Extended Bose–Hubbard model on the breathing kagome lattice at fixed chemical potential: moment bootstrap

Each site of the infinite breathing kagome lattice (up and down triangles share corners) holds any number of bosons, n = b†b. A site has 2 up bonds and 2 down bonds.
H = −Σ_up (b_i†b_j + h.c.) − 2 Σ_down (b_i†b_j + h.c.) + (3/2) Σ_up n_i n_j + 3 Σ_down n_i n_j + 15 Σ n_i(n_i − 1) − 14 Σ n_i.
Bound e, the lowest energy per site over all particle numbers.

Bounds and proved ranges are rounded outwards (lower ends down, upper ends up). Gaps come from the rounded bounds.

For a first lower bound, dropping (b_i − b_j)†(b_i − b_j) ≥ 0 and n_i n_j ≥ 0 from every bond leaves 15n(n − 1) − 20n on each site. For n = 0, 1, 2, … this convex function starts 0, −20, −10, 30, so e ≥ −20.

Trial states give the upper bounds −9.917 from a mean-field product with ⟨n⟩ = 0.89 and |⟨b⟩| = 0.56; −10.326 from a product of clusters of 3 sites.

The bootstrap works with the moments of a large periodic lattice's ground state, which stays a ground state when averaged over the space group, complex conjugation and the global phase. Let 1 be a neighbour of site 0 across an up bond and 2 be a neighbour across a down bond, and average over the choices. Then
e = −14⟨n⟩ + 15⟨b†²b²⟩ − 2⟨b₀†b₁⟩ − 4⟨b₀†b₂⟩ + (3/2)⟨n₀n₁⟩ + 3⟨n₀n₂⟩.
Minimizing this under constraints that the ground state obeys gives a lower bound. For any operators O, the matrix ⟨O†O′⟩ is positive (positivity), and ⟨[H, O]⟩ = 0 (stationarity). As no O can lower the energy, the matrix G(O, O′) = ½⟨O†[H, O′] + O′†[H, O]⟩ is positive too (stability). For example,
G(b, b) = 14⟨n⟩ − 30⟨b†²b²⟩ + 2⟨b₀†b₁⟩ + 4⟨b₀†b₂⟩ − 3⟨n₀n₁⟩ − 6⟨n₀n₂⟩
G(b†, b†) = −14 + 55⟨n⟩ + 30⟨b†²b²⟩ − 2⟨b₀†b₁⟩ − 4⟨b₀†b₂⟩ + 3⟨n₀n₁⟩ + 6⟨n₀n₂⟩
G(n, n) = 2⟨b₀†b₁⟩ + 4⟨b₀†b₂⟩
G(b², b²) = −2⟨b†²b²⟩ − 60⟨b†³b³⟩ + 4⟨b₀†²b₀b₁⟩ + 8⟨b₀†²b₀b₂⟩ − 6⟨b₀†²b₁†b₀²b₁⟩ − 12⟨b₀†²b₂†b₀²b₂⟩
G(b†b², b†b²) = −16⟨b†²b²⟩ − 76⟨b†³b³⟩ − 30⟨b†⁴b⁴⟩ + 4⟨b₀†²b₀b₁⟩ + 8⟨b₀†²b₀b₂⟩ − 3⟨b₀†²b₁†b₀²b₁⟩ − 6⟨b₀†²b₂†b₀²b₂⟩ + 2⟨b₀†³b₀²b₁⟩ + 4⟨b₀†³b₀²b₂⟩ − 3⟨b₀†³b₁†b₀³b₁⟩ − 6⟨b₀†³b₂†b₀³b₂⟩
G(b†², b†²) = 4 + 404⟨n⟩ + 362⟨b†²b²⟩ + 60⟨b†³b³⟩ − 8⟨b₀†b₁⟩ − 16⟨b₀†b₂⟩ + 24⟨n₀n₁⟩ + 48⟨n₀n₂⟩ − 4⟨b₀†²b₀b₁⟩ − 8⟨b₀†²b₀b₂⟩ + 6⟨b₀†²b₁†b₀²b₁⟩ + 12⟨b₀†²b₂†b₀²b₂⟩
G(b, b†b²) = −16⟨b†²b²⟩ − 30⟨b†³b³⟩ + 2⟨b₀†²b₀b₁⟩ + 4⟨b₀†²b₀b₂⟩ − 3⟨b₀†²b₁†b₀²b₁⟩ − 6⟨b₀†²b₂†b₀²b₂⟩

The first rung is positivity for the operators 1, b₀², b₀³, and b, b† and n on site 0 and its 4 neighbours. Later rungs add stationarity and stability, which grow with the moments in use, and these groups of operators with their adjoints (not counting any that the first rung has):
hops (8 operators): b_i†b_j, n_j on bonds at site 0
far (44 operators): b within three steps
two-step (28 operators): b_i†b_k for two-step paths that contain site 0, other than the hops
cubics (42 operators): b_i, n_i b_i, n_i b_j, b_i†b_j² on the hops' bonds
pairs (17 operators): b_i², b_i b_j there
quartics (25 operators): b_i†²b_i², b_i†²b_i b_j, n_i n_j there
integers: ⟨O†(n₀ − m)(n₀ − m − 1)O′⟩ is positive, for m = 0…3 and O of degree 2 or less
Each dual certificate is checked in interval arithmetic. Its residual is controlled by a priori bounds ⟨b†ᵏbᵏ⟩ ≤ 1.7, 1.2, 0.36, 0.20, … for k = 1, 2, …, which follow from G(bᵏ, bᵏ) ≥ 0.

Each row keeps the earlier constraints. Where there was a choice, the first column shows the gap that each candidate would leave, and the best was taken. Gaps to −10.326 are relative to the size of the best trial state's hopping energy, which is 2.22.
gap if added | added | moments | largest matrix | e ≥ | gap | seconds (other candidates excluded)
– | first rung | 11 | 6 | −15.501 | 233% | 0.02
– | stationarity and stability | 42 | 6 | −15.501 | 233% | 0.03
hops 71%, far 233%, two-step 111%, cubics 41%, pairs 233%, quartics 233%, integers 216% | cubics | 120 | 26 | −11.245 | 41% | 0.08
hops 35%, far 35%, two-step 36%, pairs 36%, quartics 36%, integers 41% | hops | 198 | 26 | −11.099 | 35% | 0.1
far 30%, two-step 33%, pairs 31%, quartics 30%, integers 29% | integers | 310 | 26 | −10.971 | 29% | 0.3
far 23%, two-step 25%, pairs 29%, quartics 23% | quartics | 982 | 39 | −10.837 | 23% | 2
far 18%, two-step 19%, pairs 23% | far | 2520 | 48 | −10.730 | 18% | 16
two-step 16%, pairs 18% | two-step | 2645 | 67 | −10.684 | 16% | 22
– | pairs | 2649 | 67 | −10.683 | 16% | 23
The last rung has 199 stationarity equations. Its gap is 37% without stability, 22% without quartics, 19% without cubics, 19% without hops, 18% without far, 18% without two-step, 17% without integers and still 16% without stationarity or without pairs.

Some optimal moments of the first and last rungs follow. They are uncertified, and quantities at an optimum use their unrounded values. Extremizing a moment on the last rung, with the energy held below the best trial state's, proves a range for it. A dash marks a first-rung moment that isn't in e, or a range that wasn't calculated.
moment | first rung | last rung | proved range
⟨n⟩ | 1.00 | 0.91 | 0.78 to 1.02
⟨b†²b²⟩ | 0.000 | 0.078 | 0.041 to 0.113
⟨b₀†b₁⟩ | 1.00 | 0.38 | 0.09 to 0.50
⟨b₀†b₂⟩ | 1.000 | 0.477 | –
⟨n₀n₁⟩ | 1.000 | 0.799 | –
⟨b†³b³⟩ | – | 0.002 | –
At the last optimum, G(b, b†b²)² ≤ G(b, b) G(b†b², b†b²) reads 0.603² ≤ 5.97 × 0.469. The bounds leave open whether the density is exactly 1. In all, −10.683 ≤ e ≤ −10.326. Fitted to the last rung's moments, the operator A ≈ b₀ + 4.44n₀b₀ − 0.5 Σ_up b_j − 0.77 Σ_down b_j + 0.14n₀ Σ_up b_j + 0.063n₀ Σ_down b_j − 0.099 Σ_up n_j b_j − 0.42 Σ_down n_j b_j has ⟨A†A⟩ = 0.010 before rounding, against 0.91 for its first term alone, so its square is a nearly tight constraint.

With stationarity, stability, cubics, hops and integers added, at other chemical potentials:
coefficient of Σ n | e ≥ | trial state's e | ⟨n⟩
1 | −1.25 | −0.92 | 0.20 to 0.48
−13/2 | −5.07 | −4.52 | 0.48 to 0.82
−43/2 | −18.24 | −17.70 | 0.90 to 1.11
−29 | −26.25 | −25.45 | 0.98 to 1.32